Barta and Temple with polynomials for a quadratic potential in a box

(a) A particle in the interval |x| < 1, with ψ = 0 on the boundary, has H = −d²/dx² + V with V = 2x² (ħ²/2m = 1). E₀ is its lowest energy. Enclose E₀.
(b) As in (a), with V = 8x².
(c) As in (a), with V = 20x².

Bounds are rounded outwards (lower ones down, upper ones up), the second level without V is rounded down, and energy variances are rounded up. Gaps and percentages come from the rounded numbers as printed.

(a) The ground state has no node, so work among even states. By symmetry all formulas are written for x > 0.

If ψ > 0 inside, Barta's inequality gives E₀ ≥ inf U, where U = Hψ/ψ.

For ψ = (1 − x²)(1 − x²/5) = 1 − 6x²/5 + x⁴/5, Hψ = 12/5 − 2x²/5 − 12x⁴/5 + 2x⁶/5, and
  (5 − x²)(U − 12/5) = 62x²/5 − 2x⁴ = x²(62/5 − 2x²) ≥ 0
so E₀ ≥ 12/5 = 2.4.

Without V the second level of this sector is 9π²/4 > 22. As
  V = 2x² ≥ 0
H's second level is E₁ ≥ 22 = ρ. If E₁ ≥ ρ, then (H − E₀)(H − ρ) ≥ 0, so a state of mean energy η < ρ and variance σ² gives Temple's bounds η − σ²/(ρ − η) ≤ E₀ ≤ η.

For ψ = 1 − 5x²/4 + x⁴/4, (H − 3)ψ = −1/2 + 11x²/4 − 13x⁴/4 + x⁶/2. Averaging over the normalized measure, ⟨xⁿ⟩ = 1/(n + 1). Then
  ‖ψ‖² = ⟨1 − 5x²/2 + 33x⁴/16 − 5x⁶/8 + x⁸/16⟩ = 1 − 5/6 + 33/80 − 5/56 + 1/144 = 313/630
  (ψ, (H − 3)ψ) = ⟨−1/2 + 27x²/8 − 109x⁴/16 + 21x⁶/4 − 23x⁸/16 + x¹⁰/8⟩ = −1/2 + 9/8 − 109/80 + 3/4 − 23/144 + 1/88 = −269/1980
  ‖(H − 3)ψ‖² = ⟨1/4 − 11x²/4 + 173x⁴/16 − 147x⁶/8 + 213x⁸/16 − 13x¹⁰/4 + x¹²/4⟩ = 1/4 − 11/12 + 173/80 − 21/8 + 71/48 − 13/44 + 1/52 = 211/2860
so η = 3 + (−269/1980)/(313/630) = 18775/6886 and σ² = (211/2860)/(313/630) − (1883/6886)² < 0.0738. Thus E₀ ≥ 18775/6886 − 0.0738/(22 − 18775/6886) > 2.7227.

So 2.7227 ≤ E₀ ≤ 2.7266, a gap of 0.16% of the kinetic energy (2.47). Numerically (uncertified) E₀ ≈ 2.72414. On the same scale the lower bounds 2.4000 and 2.7227 miss it by 13% and 0.058%, and the upper by 0.10%.

(b) For ψ = (1 − x²)(1 − x²/5) = 1 − 6x²/5 + x⁴/5, Hψ = 12/5 + 28x²/5 − 48x⁴/5 + 8x⁶/5, and
  (5 − x²)(U − 12/5) = 212x²/5 − 8x⁴ = x²(212/5 − 8x²) ≥ 0
so E₀ ≥ 12/5 = 2.4.

For ψ = (1 − x²)(1 − 11x²/16 + 3x⁴/8) = 1 − 27x²/16 + 17x⁴/16 − 3x⁶/8, Hψ = 27/8 − 19x²/4 − 9x⁴/4 + 17x⁶/2 − 3x⁸, and
  (1 − x)(1 + x)(16 − 11x² + 6x⁴)(U − 167/50) = 14/25 + 709x²/50 − 4639x⁴/50 + 3901x⁶/25 − 48x⁸ = x²(x² − 3/8)²(3001/25 − 48x²) + 4(x² − 1/3)² + (26/225 − 163x²/4800) ≥ 0
so E₀ ≥ 167/50 = 3.34.

As
  V = 8x² ≥ 0
H's second level is E₁ ≥ 22 = ρ.

For ψ = 1 − 3x²/2 + x⁴/2, (H − 3)ψ = 13x²/2 − 27x⁴/2 + 4x⁶. Averaging over the normalized measure, ⟨xⁿ⟩ = 1/(n + 1). Then
  ‖ψ‖² = ⟨1 − 3x² + 13x⁴/4 − 3x⁶/2 + x⁸/4⟩ = 1 − 1 + 13/20 − 3/14 + 1/36 = 146/315
  (ψ, (H − 3)ψ) = ⟨13x²/2 − 93x⁴/4 + 55x⁶/2 − 51x⁸/4 + 2x¹⁰⟩ = 13/6 − 93/20 + 55/14 − 17/12 + 2/11 = 81/385
  ‖(H − 3)ψ‖² = ⟨169x⁴/4 − 351x⁶/2 + 937x⁸/4 − 108x¹⁰ + 16x¹²⟩ = 169/20 − 351/14 + 937/36 − 108/11 + 16/13 = 36889/45045
so η = 3 + (81/385)/(146/315) = 5547/1606 and σ² = (36889/45045)/(146/315) − (729/1606)² < 1.57. Thus E₀ ≥ 5547/1606 − 1.57/(22 − 5547/1606) > 3.369.

So 3.369 ≤ E₀ ≤ 3.454, a gap of 3.4% of the kinetic energy (2.53). Numerically (uncertified) E₀ ≈ 3.4430. On the same scale the lower bounds 2.400, 3.340 and 3.369 miss it by 41%, 4.1% and 2.9%, and the upper by 0.43%.

(c) For ψ = (1 − x²)(1 − 6x²/5 + 4x⁴/5) = 1 − 11x²/5 + 2x⁴ − 4x⁶/5, Hψ = 22/5 − 4x² − 20x⁴ + 40x⁶ − 16x⁸, and
  (1 − x)(1 + x)(5 − 6x² + 4x⁴)(U − 22/5) = 142x²/5 − 144x⁴ + 1088x⁶/5 − 80x⁸ = x²(x² − 2/5)²(3680/31 − 80x²) + (5408/155)x²(x² − 27/52)² ≥ 0
so E₀ ≥ 22/5 = 4.4.

As
  V = 20x² ≥ 0
H's second level is E₁ ≥ 22 = ρ.

For ψ = 1 − 2x² + 3x⁴/2 − x⁶/2, (H − 5)ψ = −1 + 12x² − 65x⁴/2 + 65x⁶/2 − 10x⁸. Averaging over the normalized measure, ⟨xⁿ⟩ = 1/(n + 1). Then
  ‖ψ‖² = ⟨1 − 4x² + 7x⁴ − 7x⁶ + 17x⁸/4 − 3x¹⁰/2 + x¹²/4⟩ = 1 − 4/3 + 7/5 − 1 + 17/36 − 3/22 + 1/52 = 2714/6435
  (ψ, (H − 5)ψ) = ⟨−1 + 14x² − 58x⁴ + 116x⁶ − 519x⁸/4 + 85x¹⁰ − 125x¹²/4 + 5x¹⁴⟩ = −1 + 14/3 − 58/5 + 116/7 − 173/12 + 85/11 − 125/52 + 1/3 = −1829/15015
  ‖(H − 5)ψ‖² = ⟨1 − 24x² + 209x⁴ − 845x⁶ + 7425x⁸/4 − 4705x¹⁰/2 + 6825x¹²/4 − 650x¹⁴ + 100x¹⁶⟩ = 1 − 8 + 209/5 − 845/7 + 825/4 − 4705/22 + 525/4 − 130/3 + 100/17 = 5323/19635
so η = 5 + (−1829/15015)/(2714/6435) = 1517/322 and σ² = (5323/19635)/(2714/6435) − (93/322)² < 0.56. Thus E₀ ≥ 1517/322 − 0.56/(22 − 1517/322) > 4.678.

So 4.678 ≤ E₀ ≤ 4.712, a gap of 1.2% of the kinetic energy (2.79). Numerically (uncertified) E₀ ≈ 4.6917. On the same scale the lower bounds 4.400 and 4.678 miss it by 10% and 0.49%, and the upper by 0.73%.